Pairing of 15 active protons in the orbits above ¹³²Sn: quasi-spin bounds

Above a frozen core, the model keeps four levels (g7/2, d5/2, d3/2, h11/2) at ε = 0, 1, 2.4, 2.8 MeV, with room for 4, 3, 2, 6 time-reversed pairs. Of the 15 protons, one in d5/2 stays unpaired (seniority 1), and its fixed energy 1 is left out. With p_j pairs in level j, and S₊ = Σ S_j₊ creating a pair in any state,
H = 2 p₂ + 4.8 p₃ + 5.6 p₄ − G S₊S₋, G = 0.1 MeV.
Bound the lowest energy E in this sector.

Bounds are rounded outwards (lower ones down, upper ones up), and the terms that go into them to the safe side. Gaps come from the printed numbers, unless stated otherwise.

Blocking leaves Ω = 4, 2, 2, 6 places for 7 pairs. The levels are quasi-spins 2, 1, 1, 3, with S_j₊S_j₋ = p_j(Ω_j − p_j + 1). The Fermi sea p = (4, 2, 1, 0) gives E ≤ 8.8 − 0.1·(4·1 + 2·1 + 1·2) = 8. The total quasi-spin is ≤ 7, so its Casimir gives S₊S₋ ≤ 7·8 = 56 and E ≥ 8.8 − 0.1·56 = 3.2. The state φ that attains 56 fills each level to 1/2, and has energy (1/2)·47.2 − 5.6 ≤ 18.000.

Schur complement. The state φ draws 7 of 14 places without replacement, so its energy variance is (7·7/13)·[242.24/14 − (47.2/14)²] ≤ 22.3754. Orthogonal to φ the quasi-spin is ≤ 6, so S₊S₋ ≤ 6·7 and H ≥ 8.8 − 0.1·42 = 4.6. The lower root of (18 − E)(4.6 − E) = 22.3754 gives E ≥ 3.098.

Cauchy–Schwarz. Here the hole ordering S₊S₋ = S₋S₊ does better. With weights w = 0.082, 0.07, 0.305, 0.543 of sum 1, S₋S₊ ≤ Σ S_j₋S_j₊/w_j, so H ≥ Σ f_j(p_j) with convex f_j:
f₁ = −(0.1/0.082)(p + 1)(4 − p), increments −2.439, 0, 2.439, 4.878
f₂ = 2 p − (0.1/0.07)(p + 1)(2 − p), increments 2.000, 4.857
f₃ = 4.8 p − (0.1/0.305)(p + 1)(2 − p), increments 4.800, 5.456
f₄ = 5.6 p − (0.1/0.543)(p + 1)(6 − p), increments 4.863, 5.232, 5.600, 5.968, 6.337, 6.705
The 7 smallest increments end at 4.863 (next: 4.878) and give p = (3, 2, 1, 1), so E ≥ −4.8781 + 4 + 4.1442 + 3.7583 ≥ 7.024.

Two-level pieces. Write H as a sum of three pieces, each with one step of the spectrum and a share of G, so that E is at least the sum of their minima. With q pairs above level k, a piece is tridiagonal in q, for two quasi-spins that Perron–Frobenius makes maximal.
k | piece | quasi-spins | q | lowest ≥
1 | 2 q − 0.001 S₊S₋ | 2, 5 | 3 to 7 | 5.9719
2 | 2.8 q − 0.077 S₊S₋ | 3, 4 | 1 to 7 | 1.4770
3 | 0.8 q − 0.022 S₊S₋ | 4, 3 | 0 to 6 | −0.3780
Piece 1 has diagonal (5.972, 7.966, 9.964, 11.966, 13.972) and off-diagonal −0.001·(√112, √180, √180, √112). Shifted by −5.9719, its pivots are 0.000100, 0.874, 3.99, 5.99, 8.0 > 0.
Piece 2 has diagonal (1.722, 3.752, 6.09, 8.736, 11.69, 14.952, 18.522) and off-diagonal −0.077·(√84, √180, √240, √240, √180, √84). Shifted by −1.4770, its pivots are 0.245, 0.242, 0.207, 0.373, 6.40, 13.3, 17 > 0.
Piece 3 has diagonal (−0.308, 0.272, 0.94, 1.696, 2.54, 3.472, 4.492) and off-diagonal −0.022·(√84, √180, √240, √240, √180, √84). Shifted by 0.3780, its pivots are 0.0700, 0.0692, 0.0590, 0.107, 1.83, 3.80, 4.9 > 0.
Summing all three, E ≥ 7.070.

Pair vibrations (RPA). Close the lowest two levels, with six pairs and energy 4. Let b = S_j₋/√Ω_j above and S_j₊/√Ω_j below. Then b†b is at most the number of excitations and [b, b†] ≤ 1, so Bogoliubov's sum of squares for true bosons, if stable, still bounds H from below. The modes solve
4/z + 2/(z − 2) + 2/(4.8 − z) + 6/(5.6 − z) = 1/0.1.
At z = 4.2594 the left side is at most 0.9391 + 0.8852 + 3.6996 + 4.4757 < 1/0.1, so this chemical potential is stable, and the roots below that are ≤ 0.4146 and 2.355. Their shifts from the closed levels give the zero-point energy, and the extra pair counts at the chemical potential, so E ≥ 4 + 4.2594 − (0.4146 − 0) − (2.355 − 2) ≥ 7.489.

The projected BCS state (S₁₊ + 0.6 S₂₊ + 0.077 S₃₊ + 0.033 S₄₊)⁷|blocked⟩/7! has a squared norm of about 0.00255, the t⁷ coefficient of (1 + t)⁴ (1 + 0.36 t)² (1 + 0.005929 t)² (1 + 0.001089 t)⁶. It has ⟨p⟩ ≈ 3.97, 1.96, 0.676, 0.389 and, from unrounded values, Σ 2ε_j⟨p_j⟩ ≤ 9.34806 and ⟨S₊S₋⟩ ≥ 17.47958, so E ≤ 9.34806 − 0.1·17.47958 ≤ 7.6002. Barta's least and greatest local energies Hψ/ψ for a converged ψ > 0 (43 components, 20 ms) give 7.5868 ≤ E ≤ 7.5869, with ⟨p⟩ ≈ 3.97, 1.96, 0.712, 0.355. That upper bound is a gain of 0.4131 MeV on the sea, of which this projected state misses 3.2%.

The column G = 0.1 gives the gap from each lower bound above to 7.5869, as a share of that gain. The other two use their own gains, and retuned, unrounded bounds.
method | G = 0.025 | G = 0.1 | G = 0.4 | time
Casimir | 6390% | 1062% | 131% | <1 ms
Schur | 12128% | 1087% | 88% | 1 ms
Cauchy–Schwarz | 915% | 136% | 82% | 60 ms
two-level pieces | 796% | 125% | 9.5% | 50 ms
bosons | 13% | 24% | 67% | 50 ms